Two electrons on a 4-sphere, between two solvable couplings

Two electrons on the surface of a 4-sphere in ℝ⁵ have H = −½(∇₁² + ∇₂²) + V, with V = 2/r along the chord r, for unit radius. For a radius of 2 bohr the energy is E/4 hartree. E is the lowest level of symmetry ¹P°, whose states are functions of r times z₁ + z₂.

Bounds are rounded outwards (lower ones down, upper ones up), and λ's fraction of the way between the solvable couplings is rounded down. Relative errors come from the printed numbers.

Write the state as f(r) times the free state with orbital momenta 0 and 1. On f, H = 2 + K + V, and means ⟨…⟩ have the weight r³(4 − r²)² on [0, 2]. Here Krᵏ = ¼k(k + 8) rᵏ − k(k + 2) rᵏ⁻². With V = λ/r and ε = E − 2, f = Σcₖrᵏ needs k(k + 2)cₖ = λcₖ₋₁ + [¼(k − 2)(k + 6) − ε]cₖ₋₂, with c₀ = 1.

At λ = 0, f = 1 has ε = 0.

To end at degree 1 the series needs ε = 9/4, and then c₁ = (1/3)λ and c₂ = −9/32 + (1/24)λ². The largest zero of c₂, λ² = 27/4, λ ≈ 2.598076, gives the nodeless ground state f ≈ 1 + 0.8660r.

ε(λ) is concave, being a minimum of linear functions, and λ = 2 lies at least 0.76980 of the way from 0 to 2.598076, so ε ≥ 0.76980 × 9/4 ≥ 1.732. The two exact states, used as trial states, give the tangents 2 × 0.914286 ≤ 1.8286 and 9/4 − 0.598076 × 0.825852 ≤ 1.7561, whose slopes are their means of 1/r.

At λ = 2 itself, take ε = 1.33, the best from a scan, and stop at degree 1, working with exact coefficients and rounding only for display:
f ≈ 1 + (2/3)r
(K + V − 1.33)f ≈ 0.003333 + 0.6133r.
Both are positive, so Barta gives ε ≥ 1.33.

⟨Krᵏ⟩ = 0 and ⟨r⟩ = 128/105 give ⟨r²⟩ = 8/5. So Barta's unrounded f has ⟨f²⟩ ≈ 3.3365, mean 1.33 + 0.421982 and variance 0.003822. The second level is 5 at λ = 0, and it rises with λ, so Temple subtracts 0.003822/(5 − 1.751982).

Against the estimate ε ≈ 1.75129038 from 14 powers:
method | ε | relative error
chord | ≥ 1.732 | 1.1%
series of degree 1 | ≥ 1.33 | 24%
Temple | ≥ 1.75080 | 0.028%
better tangent | ≤ 1.7561 | 0.27%
mean of Barta's f | ≤ 1.75199 | 0.040%
Hence 3.75080 ≤ E ≤ 3.75199.